Choosing N-representability conditions beyond P, Q and G: one N=O bond and two lone pairs of the molecule CN=NO with its N2–N3 bond stretched to 2.15 Å

The molecule CH₄N₂O (SMILES CN=NO, with its heavy atoms numbered from the left), with its N2–N3 bond stretched from 1.24 to 2.15 Å. Its heavy atoms lie in the xy plane. Bond lengths in Å: N3–O 1.34. We keep 8 electrons in 6 localized RHF/6-31G* orbitals, and freeze the other 24. Filled in the mean field: 1 = σ(N3–O), 2 = sp(O), 3 = πz(N3–O), 4 = p(N3). Empty: 5 = πz*(N3–O), 6 = σ*(N3–O).

H = Σ h_pq E_pq + ½ Σ (pq|rs)(E_pq E_rs − δ_qr E_ps), where E_pq = a_p†a_q + b_p†b_q, and a and b annihilate up and down electrons. Our bounds are for this finite model, defined by these rounded integrals, with h_pq = h_qp, (pq|rs) = (qp|rs) = (rs|pq) and all others zero. Repulsion integrals under 4 were replaced by their mean field. All energies are in millihartree.
h11 = −5275, h22 = −4805, h33 = −4488, h44 = −3513, h55 = −3684, h66 = −4048, h12 = −291, h14 = −29, h16 = 375, h24 = −105, h26 = 158, h35 = 280, h46 = −19
(11|11) = 844, (11|22) = 590, (11|33) = 631, (11|44) = 517, (11|55) = 552, (11|66) = 741, (22|22) = 916, (22|33) = 665, (22|44) = 316, (22|55) = 388, (22|66) = 547, (33|33) = 677, (33|44) = 374, (33|55) = 450, (33|66) = 571, (44|44) = 660, (44|55) = 590, (44|66) = 563, (55|55) = 658, (55|66) = 595, (66|66) = 732
(12|12) = 34, (13|13) = 55, (14|14) = 27, (15|15) = 20, (16|16) = 200, (23|23) = 78, (25|25) = 18, (26|26) = 40, (34|34) = 5, (35|35) = 99, (36|36) = 27, (45|45) = 30, (46|46) = 32, (56|56) = 36
(11|12) = 36, (11|16) = −58, (11|24) = 13, (11|26) = −54, (11|35) = −33, (11|46) = 4, (22|12) = 22, (22|14) = 9, (22|16) = −175, (22|26) = 16, (22|35) = −152, (22|46) = 6, (33|12) = 24, (33|16) = −128, (33|24) = 4, (33|26) = −12, (33|35) = −117, (44|14) = 4, (44|16) = 130, (44|26) = −40, (44|35) = 92, (55|12) = 4, (55|16) = 98, (55|26) = −37, (55|35) = 81, (66|12) = 18, (66|16) = 7, (66|24) = 7, (66|26) = −44
(12|14) = 10, (12|16) = −21, (12|26) = −31, (12|35) = −7, (12|46) = 5, (13|15) = 4, (13|23) = 32, (13|25) = −16, (13|36) = −22, (13|56) = 31, (14|46) = 26, (15|23) = −6, (15|36) = 17, (15|56) = 18, (16|26) = −12, (16|35) = 110, (23|25) = −37, (23|36) = −17, (23|56) = 10, (25|36) = 6, (25|56) = −8, (26|35) = −14, (34|45) = 11

How cheaply can we bound the energy E of the lowest singlet to within 0.2? The variational 2-RDM (two-electron reduced density matrix) lower bound, or bootstrap, is a semidefinite program. Its unknowns are the one- and two-body moments (expectation values), and it minimizes ⟨H⟩ under conditions that the true state meets. The moments that it finds, the minimizer, need not be those of any state. They can be taken real, and averaged over spin rotations and the changes of orbitals' signs that leave H unchanged. We start with the sum rules ⟨N⟩ = 8, ⟨E_pq N⟩ = 8⟨E_pq⟩ and ⟨S²⟩ = 0, and with ⟨O†O⟩ ≥ 0 for every O that removes two electrons (the P condition), adds two (Q) or moves one (G). At each step we try further conditions, going on to larger ones, up to a limit, if none gains much. We shortlist them by their results, and from that list keep the cheapest that meets the target, or else the cheapest that gains at least two thirds as much as the best.

For orbital 1, say, α1 = a1†a1, β1 = b1†b1, α1′ = 1 − α1, n1 = E11, m1 = 2 − n1, S1 is its spin, and s1 and d1 project on single and double occupation. A configuration lists the number of electrons in each orbital. The upper bound comes from a trial state, here the lowest singlet eigenvector, at −21151.310. Its main configurations, with their weights rounded down, are 222200 93.3%, 222020 1.9%, 121211 1.4%, 221210 1.1%, 220220 0.94%, 022202 0.64%. Numbers are computed in floating point unless they are called proved. Proved bounds are rounded outwards. Unproved energies and gains can be off by 1 in their last digit, as we round them so that they add up. Working uses the printed numbers, an expectation value given without working uses the unrounded moments, and a 0 may be a small number rounded.

Step 1. P, Q and G give −21153.815, which leaves a gap of 2.505. We show a few of the moments, rounded, in units of 10⁻⁴. We mostly pick ones that differ a lot from the trial state's, or that a test below depends on.
moment | meaning | trial state | minimizer
d6 | σ*(N3–O) doubly occupied | 85 | 108
m1n6 | holes in σ(N3–O) times electrons in σ*(N3–O) | 433 | 483
m3m4 | holes in πz(N3–O) times holes in p(N3) | 4 | 90
n5n6 | electrons in πz*(N3–O) times electrons in σ*(N3–O) | 193 | 316
S3·S6 | spin correlation of πz(N3–O) and σ*(N3–O) | 24 | 48
E61² | a pair from σ(N3–O) to σ*(N3–O) | −1591 | −1672
E51E63 | electrons from σ(N3–O) to πz*(N3–O) and from πz(N3–O) to σ*(N3–O) | 622 | 430
Against the trial state, the minimizer changes the terms of H that move no electrons by +5.17. Among the others, it saves most on moving two electrons from σ(N3–O) and πz(N3–O) to πz*(N3–O) and σ*(N3–O) (−2.74), then a pair from σ(N3–O) to σ*(N3–O) (−1.61), then a pair from p(N3) to σ*(N3–O) (−1.22).
With K = n5 + n6 electrons excited, ⟨K(K − 1)⟩/⟨K⟩ would be 1 for double excitations alone. It is 0.95 in the trial state and 1.12 in the minimizer, whose excitations come in larger bunches.

To find the numbered tests, we scan thousands of simple inequalities at the minimizer, and pick a few that it breaks, favouring short ones with a large estimated gain.

(1) W = 3 S1·S6 − 5 S3·S6 vanishes unless σ*(N3–O) has an unpaired electron. If only orbital 1 has one too, W ≥ −9/4, and if only 3 has, W ≥ −5/4. If both have, W is −½ in the quartet and −3 or 4 in the doublets. So W ≥ −3 s6.
⟨3 s6 + 3 S1·S6 − 5 S3·S6⟩ = 3(162) + 3(−108) − 5(48) = −78, which is impossible. The trial state gives 64.

(2) X = α1′ + α2′ + β5 − α6 takes integer values, so X(X − 1) ≥ 0.
⟨½X(X − 1)⟩ = ⟨α6 + α1′α2′ + α1′β5 − α1′α6 + α2′β5 − α2′α6 − β5α6⟩ = 189 + 0 + 62 − 157 + 11 − 14 − 98 = −7, which is impossible. The trial state gives 15.2. Mixing in 7/22.2 ≈ 32% of the trial state would repair it, so alone it can close at most that much of the gap.

Erdahl's T1 condition is ⟨O†O + OO†⟩ ≥ 0 for any sum O of products of three annihilators. The three-body terms cancel. T2 is like T1, but for products of a creator followed by two annihilators. T2′ extends T2 by letting each of its two squares add its own single annihilators, on any of the same orbitals, to O. Braces limit O to some orbitals. Three sets in braces give the orbitals for each of O's three factors. We can ask that a few orbitals have a positive reduced density matrix, with only the electron numbers and spins that the other orbitals can complete. Its higher moments are new unknowns, shared with any other condition on those orbitals. A triangle inequality says that the probabilities of an occupation pattern on three spin orbitals and of its opposite have a nonnegative sum.
A condition's cost is its number of Lagrange multipliers: one for an equation or inequality, and r(r + 1)/2 for each spin block with r rows, which makes 2034 for P, Q and G. Its least eigenvalue is that of its matrix at the current minimizer, in the moments' units, with a row for each distinct product of operators. Its gain is the rise in the bound when we add it and solve again. A density matrix has a row for each allowed state. Higher moments are chosen to make the least eigenvalue as large as possible, even where kept conditions share them.
To search for good orbitals for a type of condition, we estimate the gains of many choices, solve with up to three of the most promising, and list the best. Other candidates may just take the orbitals of a numbered test. In all we solve with 16 conditions, and list 8.
condition | cost | least eigenvalue | gain
(2) alone | 1 | – | 0.018
T2 on {1,6}†{6}{3,5} | 46 | −10 | 0.103
T2′ on {3,6} | 81 | −3.1 | 0.001
density matrix of {1,3,6} | 91 | −2.0 | 0.269
(1) for every choice of orbitals | 120 | – | 0.069
density matrices of {1,4,6} and {1,5,6} | 182 | −1.8 | 0.414
T1 on {1,3,5,6} | 220 | −11 | 0.041
all triangle inequalities | 440 | −4.5 | 0.007
We keep the density matrices of {1,4,6} and {1,5,6}, and the gap falls to 2.091.

Step 2.
moment | meaning | trial state | minimizer
d6 | σ*(N3–O) doubly occupied | 85 | 106
n5 | electrons in πz*(N3–O) | 897 | 956
m3m4 | holes in πz(N3–O) times holes in p(N3) | 4 | 65
S3·S6 | spin correlation of πz(N3–O) and σ*(N3–O) | 24 | 37
E61E53 | electrons from σ(N3–O) to σ*(N3–O) and from πz(N3–O) to πz*(N3–O) | −2216 | −2302

(3) W = 5 S1·S6 − 3 S3·S6 vanishes unless σ*(N3–O) has an unpaired electron. If only orbital 1 has one too, W ≥ −15/4, and if only 3 has, W ≥ −¾. If both have, W is ½ in the quartet and −4 or 3 in the doublets. So W ≥ −4 s6.
⟨4 s6 + 5 S1·S6 − 3 S3·S6⟩ = 4(159) + 5(−110) − 3(37) = −25, which is impossible. The trial state gives 66. So alone it can close at most 25/91 ≈ 27% of the gap.

(4) This tests the amplitude for moving an electron from σ(N3–O) to sp(O) with the T2 operators u = b6†a1a6, v = b6†a2a6 and w = b5†a3a6, writing (u,v) for ⟨u†v + vu†⟩.
(u,u) = ⟨α1α6β6′ + α1′α6′β6⟩ = ⟨α6 − α1′α6 + α1′β6 − α6β6⟩ = 186 − 153 + 80 − 106 = 7
(v,v) = ⟨α2α6β6′ + α2′α6′β6⟩ = ⟨α6 − α2′α6 + α2′β6 − α6β6⟩ = 186 − 16 + 8 − 106 = 72
(w,w) = ⟨α3β5′α6 + α3′β5α6′⟩ = ⟨α6 + α3′β5 − α3′α6 − β5α6⟩ = 186 + 122 − 50 − 77 = 181
(u,v) = ⟨a2†a1α6 − a2†a1β6⟩ = 41 − 17 = 24
(u,w) = ⟨−a3†b6†b5a1⟩ = 34
(v,w) = ⟨−a3†b6†b5a2⟩ = 0
For O = 6u − 2v − w, (O,O) = 36(7) + 4(72) + 181 − 24(24) − 12(34) + 4(0) = −263, which is impossible. The trial state gives 50.

Doublet or quartet limits O to that spin.
We solve with 32 conditions, and list 12. From a long list like this one we also drop some at random, but never the best of all.
condition | cost | least eigenvalue | gain
(3) alone | 1 | – | 0.018
density matrix of {3,5,6} | 91 | −1.6 | 0.255
T2 on {5,6}†{6}{1,2,3} | 99 | −7.2 | 0.110
(3) for every choice of orbitals | 120 | – | 0.018
density matrices of {3,4,5} and {3,5,6} | 182 | −1.6 | 0.277
T1 on {3,4,5,6} | 220 | −9.7 | 0.079
density matrices of {1,3,5}, {3,4,5} and {3,5,6} | 273 | −1.6 | 0.333
T2′ on {3,5}†{3}{1,2,6} | 274 | −8.5 | 0.189
density matrices of {1,3,5}, {1,3,6}, {3,4,5} and {3,5,6} | 364 | −1.6 | 0.334
all triangle inequalities | 440 | 2.1 | 0.000
density matrix of {1,3,5,6} | 507 | −1.3 | 0.914
quartet T2 on {1,2,3,5,6}†{1,4,5,6}{3,4,5,6} | 1275 | −15 | 0.581
We keep the density matrix of {1,3,5,6}, and the gap falls to 1.177.

Step 3.
moment | meaning | trial state | minimizer
m4 | holes in p(N3) | 413 | 442
n5 | electrons in πz*(N3–O) | 897 | 950
m4n5 | holes in p(N3) times electrons in πz*(N3–O) | 802 | 862
E61² | a pair from σ(N3–O) to σ*(N3–O) | −1591 | −1628
E61E53 | electrons from σ(N3–O) to σ*(N3–O) and from πz(N3–O) to πz*(N3–O) | −2216 | −2269

The Brillouin conditions are ⟨[H, E_pq]⟩ = 0, which holds in any eigenstate.
We solve with 16 conditions, and list 9.
condition | cost | least eigenvalue | gain
Brillouin conditions | 15 | – | 0.003
T1 on {1,2,3,4} | 220 | 9376 | 0.000
density matrices of {1,2,4}, {2,3,4}, {2,4,5} and {2,4,6} | 364 | −0.39 | 0.097
T2′ on {2,4,6} | 606 | −2.2 | 0.018
density matrices of {1,2,4,6} and {2,4,5,6} | 1014 | −0.35 | 0.299
T1 on {1,5}{1,2,3,4,6}{2,3,4,5,6} | 1411 | −1.4 | 0.025
T2 on {1,2,4,6}†{3,5}{1,2,6} | 1476 | −2.6 | 0.105
all of T1 | 2695 | −3.6 | 0.109
T2′ on {3,4,5}†{1,4}{2,3,4,5,6} | 2793 | −1.2 | 0.034
We keep the density matrices of {1,2,4,6} and {2,4,5,6}, and the gap falls to 0.878.

Step 4.
moment | meaning | trial state | minimizer
m4 | holes in p(N3) | 413 | 434
n5 | electrons in πz*(N3–O) | 897 | 935
n6 | electrons in σ*(N3–O) | 336 | 351
E61² | a pair from σ(N3–O) to σ*(N3–O) | −1591 | −1619
E61E53 | electrons from σ(N3–O) to σ*(N3–O) and from πz(N3–O) to πz*(N3–O) | −2216 | −2265
Against the trial state, the minimizer changes the terms of H that move no electrons by +2.83. Among the others, it saves most on moving two electrons from σ(N3–O) and πz(N3–O) to πz*(N3–O) and σ*(N3–O) (−1.05), then a pair from σ(N3–O) to σ*(N3–O) (−0.56), then an electron from πz(N3–O) to πz*(N3–O) (−0.51).

We solve with 10 conditions, and list 7.
condition | cost | least eigenvalue | gain
density matrices of {1,2,3}, {1,2,5}, {1,3,4} and {1,4,5} | 364 | 0.02 | 0.066
all triangle inequalities | 440 | 1.3 | 0.000
density matrix of {1,3,4,5} | 507 | −0.09 | 0.092
T2′ on {1,2,3} | 606 | 1.8 | 0.000
all of T1 | 2695 | −2.4 | 0.031
quartet T2 on {1,2,3,5,6}†{1,3,4,5,6}{2,3,4,5,6} | 2850 | −2.2 | 0.095
T2′ on {1,2,3,5,6} | 10455 | −5.5 | 0.614
We keep T2′ on {1,2,3,5,6}, and the gap falls to 0.264.

Step 5.
moment | meaning | trial state | minimizer
m4 | holes in p(N3) | 413 | 433
n5 | electrons in πz*(N3–O) | 897 | 922
m4n5 | holes in p(N3) times electrons in πz*(N3–O) | 802 | 840
E53 | an electron from πz(N3–O) to πz*(N3–O) | 1298 | 1299
E61² | a pair from σ(N3–O) to σ*(N3–O) | −1591 | −1601

We solve with 8 conditions, and list 7.
condition | cost | least eigenvalue | gain
Brillouin conditions | 15 | – | 0.001
density matrices of {1,2,3}, {1,2,5}, {1,3,4} and {1,4,5} | 364 | 0.02 | 0.030
density matrix of {1,2,3,5} | 507 | −0.01 | 0.056
all of T1 | 2695 | −2.9 | 0.044
quartet T2 on {1,2,3,5,6}†{1,3,4,5,6}{2,3,4,5,6} | 2850 | −0.49 | 0.003
T2′ on {1,2,5,6}†{1,2,3,4,5,6}{1,2,3,4,5,6} | 14076 | −3.3 | 0.049
T2 on {1,2,4,5,6}†{2,3,4,5,6}{1,2,3,4,5,6} | 18250 | −1.1 | 0.020
The last addition has raised the gain of all of T1 from 0.031 to 0.044. We keep the density matrix of {1,2,3,5}, and the gap falls to 0.208.

Step 6. The unit is now 10⁻⁵.
moment | meaning | trial state | minimizer
m4 | holes in p(N3) | 4129 | 4329
n5 | electrons in πz*(N3–O) | 8971 | 9226
m4n5 | holes in p(N3) times electrons in πz*(N3–O) | 8015 | 8399
E42 | an electron from sp(O) to p(N3) | 654 | 766
E53 | an electron from πz(N3–O) to πz*(N3–O) | 12979 | 13012

condition | cost | least eigenvalue | gain
density matrices of {1,3,4}, {1,4,5}, {2,3,4} and {2,3,6} | 364 | 0.14 | 0.000
all of T1 | 2695 | −27 | 0.042
T2′ on {1,2,5,6}†{1,2,3,4,5,6}{1,2,3,4,5,6} | 14076 | −28 | 0.044
all of T2′ | 30201 | −67 | 0.145
We keep all of T1, and the gap falls to 0.166.

These six additions cost 15360, and meet the target. Leaving out each addition in turn would lose 0.000, 0.189, 0.143, 0.405, 0.054 and 0.042. So the density matrices of {1,4,6} and {1,5,6}, the costliest that the target can spare, could now be dropped, which would save 182 and leave a gap of 0.166. For comparison, P, Q and G would leave 1.475 with all of T1 at a cost of 2695, or 0.181 with all of T2′ at a cost of 30201.

For the conditions that we kept, the Lagrange multipliers write H as a constant plus terms with nonnegative expectation values (a sum-of-squares certificate, too long to print). Rounding them and the trial state, checking in exact arithmetic and rounding the result outwards proves −21151.477 ≤ E ≤ −21151.310.
Evaluating the certificate in the trial state shows where the remaining gap is, rounded so as to add up: 0.011 in Q, 0.006 in G, 0.001 in the density matrices of {1,4,6} and {1,5,6}, 0.027 in the density matrix of {1,3,5,6}, 0.025 in the density matrices of {1,2,4,6} and {2,4,5,6}, 0.070 in T2′ on {1,2,3,5,6}, 0.015 in the density matrix of {1,2,3,5} and 0.011 in all of T1. The other condition has under 0.001.